OHe⁹⁺ at a bond length of 0.8, lowest π state: bounding the mean distance from the nucleus of charge 2 from both sides by a moment bootstrap

An electron moves around two fixed nuclei on the z axis: A, of charge 8, at z = −0.4, and B, of charge 2, at z = 0.4. Its distances are a from A and b from B. E is the lowest level with angular momentum 1 about the z axis. In atomic units, without the constant Coulomb energy between A and B,
  H = −∇²/2 + V, with V = −8/a − 2/b.
Take it as known from a trial state that E ≤ −10.22646. The trial state's other means are not bounds, however. The task is to bound the mean distance from the nucleus of charge 2 in the exact state, without a basis set.

The configurations are |a − b| ≤ 0.8 ≤ a + b. Let c = (a² + b² − 0.64)/(2ab), the cosine of the angle between the directions to A and B. The lowest state is unique and has no nodes beyond those that its symmetry forces, so it is χ times a function of a and b, where χ = x + iy. As ∇²χ = 0, ∇²(χf) = χΔf, where Δf = ∇²f + 2∇χ·∇f/χ. Then
  |∇a|² = 1, |∇b|² = 1, ∇a·∇b = c, Δa = 4/a, Δb = 4/b.
The quantity to bound is the mean of O = b. In the trial state, which comes from a large variational calculation, this mean is about 0.951 (computed).

Let ψ be the lowest state, ⟨X⟩ the mean of X with weight |ψ|², and g = ∇ ln(ψ/χ). For any function f, ⟨f(H − E)⟩ = 0, which after integrating by parts reads
  ⟨f|g|²/2 + f(V − E) − Δf/4⟩ = 0.
For any vector field Y, integrating by parts gives
  ⟨Y·g + div Y/2⟩ = 0,
where div includes the weight |χ|², so that div(h∇v) = ∇h·∇v + hΔv. Here Y and ∇f must stay bounded near the charges, have no jumps, and grow at most like a power, so that no boundary term is left. The bootstrap keeps a few of these identities, forgets that they come from a wave function, and allows any probability distribution of the configuration and of g that satisfies them. The bound is the most extreme mean of any allowed distribution. An identity that this distribution already satisfies can't improve it alone. One that it violates may not either, if other distributions tie with it. To prove a bound, add the identities with multipliers, so that f and Y become sums. Completing the square in g gives
  ⟨f(V − E) − Δf/4 + div Y/2 − |Y|²/(2f)⟩ ≤ 0, provided that f ≥ 0.
As f ≥ 0, this stays true with E raised to −10.22646. Call the function in these brackets U. Then if O + U ≥ C everywhere, ⟨O⟩ ≥ C, and if O − U ≤ C everywhere, ⟨O⟩ ≤ C. “Proved” means that this was verified rigorously for all configurations by Bernstein subdivision. Proved bounds are rounded outwards. Limits are for ε → 0⁺, and a vanishing probability can still add to a mean that is large there. The distributions are rounded, so they meet even the kept identities only to within about 3% of their terms.

Each round scans a list of 26 simple identities for single additions, taking each f with its matching Y. It also looks for groups, by adding all the identities up to some degree and, if they gain, dropping the least useful in turn. It sets aside additions that gain too little, are numerically doubtful, or would bring more than 6 new identities or 14 in all. Of the rest it keeps the one with the largest estimate of ln(old gap/new gap)/(n + 1), even if another has a better bound. Here n is the number of identities added, and the gap is to the trial state's mean of O. Any other additions shown are picked afterwards, and only if their bounds are worse and don't nearly tie. The tests on the distributions also come afterwards, and play no part in the choice.

First the lower bound. Start with (1), (2) and (3):
  (1) f = 1: ⟨|g|²⟩/2 − 8⟨1/a⟩ − 2⟨1/b⟩ − E = 0.
  (2) Y = ∇a: ⟨∇a·g⟩ + 2⟨1/a⟩ = 0.
  (3) Y = ∇b: ⟨∇b·g⟩ + 2⟨1/b⟩ = 0.
With f = 0.02 and Y = 0.08∇a + 0.06∇b, ⟨O⟩ ≥ 0.28 is proved.
The allowed distribution with the smallest ⟨O⟩ is about this one (computed), which no wave function has:
  probability 1 at a = 1.08, b = 0.28 (on the axis, on the side of B), with g = −4∇a − 3∇b
  probability 2.6ε at a = ε, b = 0.8 + ε (at A), with g = −4∇a − 3∇b

Round 1. Some of the candidate identities, tested on this distribution with E = −10.22646:
  (4) f = a: ⟨a|g|²⟩/2 − ⟨1/a⟩ − 8 − 2⟨a/b⟩ − E⟨a⟩ = 0.
    Here the left side is 26.5 − 3.5 − 8.0 − 7.7 + 11.0 ≈ 18.3.
  (5) Y = a∇a: ⟨a∇a·g⟩ + 5/2 = 0.
    Here the left side is −7.56 + 2.50 ≈ −5.06.
  (6) Y = a∇b: ⟨a∇b·g⟩ + 2⟨a/b⟩ + ⟨c⟩/2 = 0.
    Here the left side is −7.56 + 7.71 + 0.50 ≈ 0.65.
  (7) f = b²: ⟨b²|g|²⟩/2 − 5/2 − 8⟨b²/a⟩ − 2⟨b⟩ − E⟨b²⟩ = 0.
    Here the left side is 1.9 − 2.5 − 13.9 − 0.6 + 0.8 ≈ −14.3.
  (8) Y = b²∇a: ⟨b²∇a·g⟩ + 2⟨b²/a⟩ + ⟨bc⟩ = 0.
    Here the left side is −0.55 + 3.47 + 0.28 ≈ 3.20.
  (9) Y = b²∇b: ⟨b²∇b·g⟩ + 3⟨b⟩ = 0.
    Here the left side is −0.549 + 0.840 ≈ 0.291.
  (10) f = a²: ⟨a²|g|²⟩/2 − 5/2 − 2⟨a²/b⟩ − 8⟨a⟩ − E⟨a²⟩ = 0.
    Here the left side is 28.6 − 2.5 − 8.3 − 8.6 + 11.9 ≈ 21.1.
  (11) Y = a²∇a: ⟨a²∇a·g⟩ + 3⟨a⟩ = 0.
    Here the left side is −8.16 + 3.24 ≈ −4.92.
  (12) Y = a²∇b: ⟨a²∇b·g⟩ + 2⟨a²/b⟩ + ⟨ac⟩ = 0.
    Here the left side is −8.16 + 8.33 + 1.08 ≈ 1.25.
  (13) f = b: ⟨b|g|²⟩/2 − ⟨1/b⟩ − 2 − 8⟨b/a⟩ − E⟨b⟩ = 0.
    Here the left side is 6.9 − 3.6 − 2.0 − 18.7 + 2.9 ≈ −14.5.
  (14) Y = b∇a: ⟨b∇a·g⟩ + 2⟨b/a⟩ + ⟨c⟩/2 = 0.
    Here the left side is −1.96 + 4.68 + 0.50 ≈ 3.22.
  (15) f = ab: ⟨ab|g|²⟩/2 − ⟨a/b⟩ − ⟨b/a⟩ − 2⟨a⟩ − 8⟨b⟩ − ⟨c⟩/2 − E⟨ab⟩ = 0.
    Here the left side is 7.41 − 3.86 − 2.34 − 2.16 − 2.24 − 0.50 + 3.09 ≈ −0.60.
  (16) Y = ab∇a: ⟨ab∇a·g⟩ + 5⟨b⟩/2 + ⟨ac⟩/2 = 0.
    Here the left side is −2.12 + 0.70 + 0.54 ≈ −0.88.
  (17) Y = ab∇b: ⟨ab∇b·g⟩ + 5⟨a⟩/2 + ⟨bc⟩/2 = 0.
    Here the left side is −2.12 + 2.70 + 0.14 ≈ 0.72.
Adding identities to those kept so far would give (computed):
  (4), (5) and (6): ⟨O⟩ ≥ 0.80
  (7), (8) and (9): ⟨O⟩ ≥ 0.54
  (10), (11) and (12): ⟨O⟩ ≥ 0.80
  (5), (13) and (14): ⟨O⟩ ≥ 0.82
  (15), (16) and (17): ⟨O⟩ ≥ 0.53
Keep (5), (13) and (14). Leaving one of them out would give, for example (computed):
  (5) and (13) alone: ⟨O⟩ ≥ 0.55
  (13) and (14) alone: ⟨O⟩ ≥ 0.59
With f = 0.15 + 0.155b and Y = (0.3 − 0.12a + b)∇a + 0.31∇b, ⟨O⟩ ≥ 0.817 is proved.
The allowed distribution with the smallest ⟨O⟩ is about this one (computed), which no wave function has:
  probability 0.536 at a = 0.75, b = 0.4 (on the side of B), with g = −2.88∇a − 1.46∇b
  probability 0.46 at a = 0.52, b = 1.32 (on the axis, on the side of A), with g = −4.39∇a − 0.87∇b
  probability 0.004 at a = 0.01, b = 0.8 (on the side of A), with g = −4.01∇a − 1.1∇b

Round 2. Some of the candidate identities, tested on this distribution with E = −10.22646:
  (10) as above.
    Here the left side is 3.47 − 2.50 − 1.70 − 5.13 + 4.36 ≈ −1.50.
  (11) as above.
    Here the left side is −1.58 + 1.92 ≈ 0.34.
  (12) as above.
    Here the left side is −1.21 + 1.70 + 0.29 ≈ 0.78.
  (6) as above.
    Here the left side is −2.00 + 2.37 + 0.27 ≈ 0.64.
  (7) as above.
    Here the left side is 11.6 − 2.5 − 15.3 − 1.6 + 9.1 ≈ 1.3.
  (8) as above.
    Here the left side is −4.49 + 3.82 + 0.64 ≈ −0.03.
  (9) as above.
    Here the left side is −4.38 + 2.47 ≈ −1.91.
  (18) Y = b∇b: ⟨b∇b·g⟩ + 5/2 = 0.
    Here the left side is −3.60 + 2.50 ≈ −1.10.
Adding identities to those kept so far would give (computed):
  (10), (11) and (12): ⟨O⟩ ≥ 0.883
  (6): ⟨O⟩ ≥ 0.855
  (7), (8) and (9): ⟨O⟩ ≥ 0.864
  (18): ⟨O⟩ ≥ 0.854
Keep (10), (11) and (12). Leaving one of them out would give, for example (computed):
  (10) and (12) alone: ⟨O⟩ ≥ 0.881
  (10) and (11) alone: no gain (meaning under about 1% of what is left to gain)
With f = 0.327 − 0.109b + 0.04a² and Y = (1.28 + 0.15a − 0.4b − 0.2a²)∇a + (0.08 + 0.35a²)∇b, ⟨O⟩ ≥ 0.88 is proved.
The allowed distribution with the smallest ⟨O⟩ is about this one (computed), which no wave function has:
  probability 0.646 at a = 0.59, b = 0.64 (on the side of A), with g = −3.85∇a − 0.74∇b
  probability 0.2 at a = 0.23, b = 1.03 (on the axis, on the side of A), with g = −4.11∇a − 0.45∇b
  probability 0.15 at a = 0.94, b = 1.74 (on the axis, on the side of A), with g = −3.18∇a − 2.25∇b
  probability 0.004 at a = 2.04, b = 2.37 (on the side of A), with g = 0.83∇a − 6.53∇b

Round 3. Some of the candidate identities, tested on this distribution with E = −10.22646:
  (8) as above.
    Here the left side is −4.60 + 3.73 + 0.54 ≈ −0.33.
  (6) as above.
    Here the left side is −1.53 + 1.45 + 0.23 ≈ 0.15.
Adding identities to those kept so far would give (computed):
  (8): ⟨O⟩ ≥ 0.889
  (6): ⟨O⟩ ≥ 0.912
Keep (6). With f = 0.381 − 0.094b + 0.01a² and Y = (1.515 + 0.047a − 0.36b − 0.25a²)∇a + (0.038 + 0.22a + 0.22a²)∇b, ⟨O⟩ ≥ 0.91 is proved.
The allowed distribution with the smallest ⟨O⟩ is about this one (computed), which no wave function has:
  probability 0.607 at a = 0.465, b = 0.715 (on the side of A), with g = −3.88∇a − 0.59∇b
  probability 0.25 at a = 0.79, b = 1.44 (on the side of A), with g = −3.48∇a − 1.39∇b
  probability 0.076 at a = 0.17, b = 0.97 (on the axis, on the side of A), with g = −4.02∇a − 0.28∇b
  probability 0.056 at a = 1.21, b = 0.41 (on the axis, on the side of B), with g = −2.96∇a − 1.75∇b
  probability 0.011 at a = 1.32, b = 1.42 (on the side of A), with g = −2.38∇a − 2.69∇b

Round 4. Some of the candidate identities, tested on this distribution with E = −10.22646:
  (15) as above.
    Here the left side is 5.52 − 0.72 − 1.85 − 1.15 − 7.25 − 0.22 + 5.60 ≈ −0.07.
  (16) as above.
    Here the left side is −2.43 + 2.27 + 0.15 ≈ −0.01.
  (17) as above.
    Here the left side is −1.79 + 1.44 + 0.25 ≈ −0.10.
  (4) as above.
    Here the left side is 5.55 − 2.12 − 8.00 − 1.44 + 5.88 ≈ −0.13.
  (18) as above.
    Here the left side is −2.61 + 2.50 ≈ −0.11.
Adding identities to those kept so far would give (computed):
  (15), (16) and (17): ⟨O⟩ ≥ 0.933
  (4): ⟨O⟩ ≥ 0.916
  (18): ⟨O⟩ ≥ 0.913
Keep (15), (16) and (17). Leaving one of them out would give, for example (computed):
  (15) and (17) alone: ⟨O⟩ ≥ 0.918
  (15) and (16) alone: ⟨O⟩ ≥ 0.915
With f = 0.6121 − 0.265b − 0.12a² + 0.17ab and Y = (2.29 − 0.393a − 0.77b − 0.6a² + 0.9ab)∇a + (0.048 + 0.5a + 0.04a² − 0.24ab)∇b, ⟨O⟩ ≥ 0.9325 is proved.

Now the upper bound. Start with (1), (2) and (3).
No bound is found with these alone, so the search first adds (13), (14) and (18).
With f = 0.0026 + 0.3645b and Y = (0.01 + 1.46b)∇a + (0.213 − 0.05b)∇b, ⟨O⟩ ≤ 0.9716 is proved.
The allowed distribution with the largest ⟨O⟩ is about this one (computed), which no wave function has:
  probability 0.937 at a = 0.547, b = 0.938 (on the side of A), with g = −4∇a − 0.48∇b
  probability 0.035 at a = 0.93, b = 0.13 (on the axis, on the side of B), with g = −4∇a − 4.13∇b
  probability 0.028 at a = 0.065, b = 0.735 (between A and B, on the side of A), with g = −4∇a − 0.65∇b
  probability 0.068ε at a = 1/ε, b = 1/ε + 0.8 (far away, on the axis, on the side of A), with g = −4.01∇a + 0.14∇b

Round 1. Some of the candidate identities, tested on this distribution with E = −10.22646:
  (7) as above.
    Here the left side tends to +∞.
  (8) as above.
    Here the left side tends to −∞.
  (6) as above.
    Here the left side is −1.84 + 1.60 + 0.25 ≈ 0.01.
  (5) as above.
    Here the left side is −2.71 + 2.50 ≈ −0.21.
  (9) as above.
    Here the left side tends to −∞.
Adding identities to those kept so far would give (computed):
  (6): no gain
  (5): ⟨O⟩ ≤ 0.9704
  (7), (8) and (9): ⟨O⟩ ≤ 0.9629
Keep (7), (8) and (9). Leaving one of them out would give, for example (computed):
  (7) and (8) alone: ⟨O⟩ ≤ 0.9692
  (7) and (9) alone: ⟨O⟩ ≤ 0.9631
With f = 0.03265 + 0.339b + 0.003b² and Y = (0.1 + 1.44b − 0.04b²)∇a + (0.2136 − 0.09b + 0.03b²)∇b, ⟨O⟩ ≤ 0.9634 is proved.
The allowed distribution with the largest ⟨O⟩ is about this one (computed), which no wave function has:
  probability 0.734 at a = 0.544, b = 0.912 (on the side of A), with g = −4.01∇a − 0.45∇b
  probability 0.16 at a = 0.71, b = 1.51 (on the axis, on the side of A), with g = −3.96∇a − 0.26∇b
  probability 0.075 at a = 0.15, b = 0.65 (between A and B, on the side of A), with g = −4.01∇a − 0.66∇b
  probability 0.031 at a = 0.99, b = 0.19 (on the axis, on the side of B), with g = −3.83∇a − 2.03∇b

Round 2. Some of the candidate identities, tested on this distribution with E = −10.22646:
  (6) as above.
    Here the left side is −1.59 + 1.38 + 0.24 ≈ 0.03.
  (4) as above.
    Here the left side is 5.21 − 2.11 − 8.00 − 1.38 + 5.67 ≈ −0.61.
  (5) as above.
    Here the left side is −2.39 + 2.50 ≈ 0.11.
  (16) as above.
    Here the left side is −2.32 + 2.41 + 0.16 ≈ 0.25.
  (17) as above.
    Here the left side is −1.62 + 1.39 + 0.26 ≈ 0.03.
Adding identities to those kept so far would give (computed):
  (6): ⟨O⟩ ≤ 0.9626
  (4) and (5): ⟨O⟩ ≤ 0.9591
  (16): ⟨O⟩ ≤ 0.9609
  (17): ⟨O⟩ ≤ 0.9625
Keep (4) and (5). Leaving one of them out would give, for example (computed):
  (5) alone: ⟨O⟩ ≤ 0.9625
  (4) alone: ⟨O⟩ ≤ 0.9622
With f = 0.0782 − 0.0325a + 0.3366b + 0.003b² and Y = (0.264 − 0.13a + 1.43b − 0.04b²)∇a + (0.226 − 0.095b + 0.03b²)∇b, ⟨O⟩ ≤ 0.9594 is proved.
The allowed distribution with the largest ⟨O⟩ is about this one (computed), which no wave function has:
  probability 0.673 at a = 0.402, b = 0.812 (on the side of A), with g = −3.96∇a − 0.5∇b
  probability 0.15 at a = 0.63, b = 1.43 (on the axis, on the side of A), with g = −3.93∇a − 0.28∇b
  probability 0.099 at a = 0.81, b = 1.06 (on the side of A), with g = −3.95∇a − 0.39∇b
  probability 0.066 at a = 2.14, b = 1.34 (on the axis, on the side of B), with g = −3.94∇a − 0.33∇b
  probability 0.012 at a = 0.84, b = 0.12 (on the side of B), with g = −3.57∇a − 2.35∇b

Round 3. Some of the candidate identities, tested on this distribution with E = −10.22646:
  (19) f = b³: ⟨b³|g|²⟩/2 − 9⟨b⟩/2 − 8⟨b³/a⟩ − 2⟨b²⟩ − E⟨b³⟩ = 0.
    Here the left side is 9.5 − 4.3 − 14.5 − 2.0 + 11.0 ≈ −0.3.
  (20) Y = b³∇a: ⟨b³∇a·g⟩ + 2⟨b³/a⟩ + 3⟨b²c⟩/2 = 0.
    Here the left side is −4.50 + 3.62 + 0.93 ≈ 0.05.
  (21) Y = b³∇b: ⟨b³∇b·g⟩ + 7⟨b²⟩/2 = 0.
    Here the left side is −3.46 + 3.43 ≈ −0.03.
  (10) as above.
    Here the left side is 4.89 − 2.50 − 1.07 − 4.77 + 5.56 ≈ 2.11.
  (11) as above.
    Here the left side is −2.30 + 1.79 ≈ −0.51.
  (12) as above.
    Here the left side is −1.94 + 1.07 + 0.37 ≈ −0.50.
  (6) as above.
    Here the left side is −1.71 + 1.33 + 0.24 ≈ −0.14.
Adding identities to those kept so far would give (computed):
  (19), (20) and (21): ⟨O⟩ ≤ 0.9551
  (10), (11) and (12): ⟨O⟩ ≤ 0.9581
  (6): ⟨O⟩ ≤ 0.9584
  (12): ⟨O⟩ ≤ 0.9581
Keep (19), (20) and (21). Leaving one of them out would give, for example (computed):
  (19) and (21) alone: ⟨O⟩ ≤ 0.9589
With f = 0.13265 − 0.048a + 0.5209b − 0.301b² + 0.1314b³ and Y = (0.3656 − 0.2a + 2.45b − 1.5b² + 0.6b³)∇a + (0.4013 − 0.521b + 0.29b² − 0.006b³)∇b, ⟨O⟩ ≤ 0.9553 is proved.

Together, 0.9325 ≤ ⟨O⟩ ≤ 0.9553.